A wire network of eight cells at flux 3/10 per square

· 1 2 ·
3 3 4 5
6 6 7 5
8 · · ·

Equal digits mark the unit squares of one cell, and thin wires follow the cells' outlines. With f = 3/10 flux quanta per square, bound the lowest eigenvalue λ of (−i d/ds − a)², where a is the vector potential along a wire and junctions are Kirchhoff. In a superconductor, λ sets the Little–Parks shift of Tc.

Bounds are rounded outwards (lower ones down, upper ones up). Percentages come from the printed bounds.

From the picture's lower left corner, the junctions are at A(2, 4), B(1, 3), C(2, 3), D(3, 3), E(0, 2), F(2, 2), G(3, 2), H(0, 1), I(1, 1), J(2, 1), K(3, 1). A ring of length P whose flux is δ from an integer costs at least (2πδ/P)². Share out each wire's kinetic energy among rings:

cells enclosed | wires | P | flux | level | share | share×level ≥
1 | AB AC BC | 4 | 3/10 | 9π²/400 | 3/10 | 0.066
2 | AC AD CD | 4 | 3/10 | 9π²/400 | 3/10 | 0.066
3 | BC BE CF EF | 6 | 3/5 | 4π²/225 | 3/10 | 0.052
4 | CD CF DG FG | 4 | 3/10 | 9π²/400 | 1/10 | 0.022
5 | DG DK GK | 6 | 3/5 | 4π²/225 | 1/2 | 0.087
6 | EF EH FJ HI IJ | 6 | 3/5 | 4π²/225 | 2/5 | 0.070
7 | FG FJ GK JK | 4 | 3/10 | 9π²/400 | 3/10 | 0.066
8 | HI HI′ | 4 | 3/10 | 9π²/400 | 2/5 | 0.088
1, 2 | AB AD BC CD | 6 | 3/5 | 4π²/225 | 1/10 | 0.017
3, 6, 7 | BC BE CF EH FG GK HI IJ JK | 10 | 3/2 | π²/100 | 1/5 | 0.019
3, 6, 8 | BC BE CF EH FJ HI′ IJ | 10 | 3/2 | π²/100 | 1/10 | 0.009
4, 5, 7 | CD CF DK FJ JK | 8 | 6/5 | π²/400 | 1/10 | 0.002
1, 2, 3, 4 | AB AD BE DG EF FG | 10 | 3/2 | π²/100 | 1/5 | 0.019
2, 4, 5, 7 | AC AD CF DK FJ JK | 10 | 3/2 | π²/100 | 1/10 | 0.009
2, 4, 5, 6, 7, 8 | AC AD CF DK EF EH HI′ IJ JK | 16 | 12/5 | π²/400 | 1/10 | 0.002
1, 2, 3, 4, 5, 6, 7, 8 | AB AD BE DK EH HI′ IJ JK | 16 | 33/10 | 9π²/6400 | 1/5 | 0.002

No wire's shares may exceed 1 in all, and each wire collects share×level from every ring through it. The phase θ is for later.

wire | cells beside it | ℓ | θ = 2πf∫x dy | share used | cost per probability
AB | 1 | 2 | −3π/5 | 4/5 | 0.066 + 0.017 + 0.019 + 0.002 = 0.104
AC | 1, 2 | 1 | −6π/5 | 4/5 | 0.066 + 0.066 + 0.009 + 0.002 = 0.143
AD | 2 | 2 | −9π/5 | 1 | 0.066 + 0.017 + 0.019 + 0.009 + 0.002 + 0.002 = 0.115
BC | 1, 3 | 1 | 0 | 1 | 0.066 + 0.052 + 0.017 + 0.019 + 0.009 = 0.163
BE | 3 | 2 | 0 | 1 | 0.052 + 0.019 + 0.009 + 0.019 + 0.002 = 0.101
CD | 2, 4 | 1 | 0 | 3/5 | 0.066 + 0.022 + 0.017 + 0.002 = 0.107
CF | 3, 4 | 1 | −6π/5 | 1 | 0.052 + 0.022 + 0.019 + 0.009 + 0.002 + 0.009 + 0.002 = 0.115
DG | 4, 5 | 1 | −9π/5 | 4/5 | 0.022 + 0.087 + 0.019 = 0.128
DK | 5 | 4 | −24π/5 | 1 | 0.087 + 0.002 + 0.009 + 0.002 + 0.002 = 0.102
EF | 3, 6 | 2 | 0 | 1 | 0.052 + 0.070 + 0.019 + 0.002 = 0.143
EH | 6 | 1 | 0 | 1 | 0.070 + 0.019 + 0.009 + 0.002 + 0.002 = 0.102
FG | 4, 7 | 1 | 0 | 4/5 | 0.022 + 0.066 + 0.019 + 0.019 = 0.126
FJ | 6, 7 | 1 | −6π/5 | 1 | 0.070 + 0.066 + 0.009 + 0.002 + 0.009 = 0.156
GK | 5, 7 | 1 | −9π/5 | 1 | 0.087 + 0.066 + 0.019 = 0.172
HI | 6, 8 | 1 | 0 | 1 | 0.070 + 0.088 + 0.019 = 0.177
HI′ | 8 | 3 | 3π/5 | 4/5 | 0.088 + 0.009 + 0.002 + 0.002 = 0.101
IJ | 6 | 1 | 0 | 1 | 0.070 + 0.019 + 0.009 + 0.002 + 0.002 = 0.102
JK | 7 | 1 | 0 | 1 | 0.066 + 0.019 + 0.002 + 0.009 + 0.002 + 0.002 = 0.100

The cheapest wire bounds the whole, so λ ≥ 0.100, set by JK. From above, London's trial state has constant modulus. If its phase winds (0, 0, 1, 0, 1, 1, 0, 0) times around the cells, its loop currents 2πj obey Kirchhoff's equations, with lengths as resistances and winding − flux as the source:

4j₁ − j₂ − j₃ = −3/10
−j₁ + 4j₂ − j₄ = −3/10
−j₁ + 6j₃ − j₄ − 2j₆ = 1 − 3/5
−j₂ − j₃ + 4j₄ − j₅ − j₇ = −3/10
−j₄ + 6j₅ − j₇ = 1 − 3/5
−2j₃ + 6j₆ − j₇ − j₈ = 1 − 3/5
−j₄ − j₅ − j₆ + 4j₇ = −3/10
−j₆ + 4j₈ = −3/10

Thus j ≈ (−0.0920, −0.1234, 0.0553, −0.1016, 0.0372, 0.0626, −0.0755, −0.0593), and Σj×(right side) ≈ 0.19758. Times 4π², over the total length 27, this gives λ ≤ 0.2889. The windings (0, 1, 1, 0, 1, 1, 0, 0) give the next-lowest value, 0.3592.

Solving on each wire gives an exact count. The levels below k² number Σ⌊kℓ/π⌋ plus the negative pivots of the Hermitian matrix with diagonal Σ cot kℓ and off-diagonals −Σexp(iθ)/sin kℓ.

Here every kℓ is below π, so only the pivots count.

k | pivots, A to K | count
0.4819 | 3.30, 2.85, 4.75, 2.99, 2.61, 4.82, 3.45, 1.96, 1.74, 2.54, 0.00036 | 0
0.482 | 3.30, 2.85, 4.75, 2.99, 2.61, 4.81, 3.45, 1.96, 1.74, 2.54, −0.0038 | 1

The count gives 0.232227 ≤ λ ≤ 0.232324. The rings reach 43% of that upper bound, and London's exceeds it by 24%.

The three methods at this and other fields:

flux f | rings' bound, best shares | λ | London's bound | windings
1/20 | 0.0180 | 0.0306 to 0.0307 | 0.0311 | (0, 0, 0, 0, 0, 0, 0, 0)
1/10 | 0.0560 | 0.115 to 0.116 | 0.125 | (0, 0, 0, 0, 0, 0, 0, 0)
1/5 | 0.0870 | 0.195 to 0.196 | 0.254 | (0, 0, 1, 0, 1, 0, 0, 0)
3/10 | 0.110 | 0.232227 to 0.232324 | 0.289 | (0, 0, 1, 0, 1, 1, 0, 0)
2/5 | 0.0631 | 0.230 to 0.231 | 0.330 | (0, 1, 1, 0, 1, 1, 0, 0)
1/2 | 0.116 | 0.223 to 0.224 | 0.373 | (0, 1, 1, 0, 1, 1, 1, 0)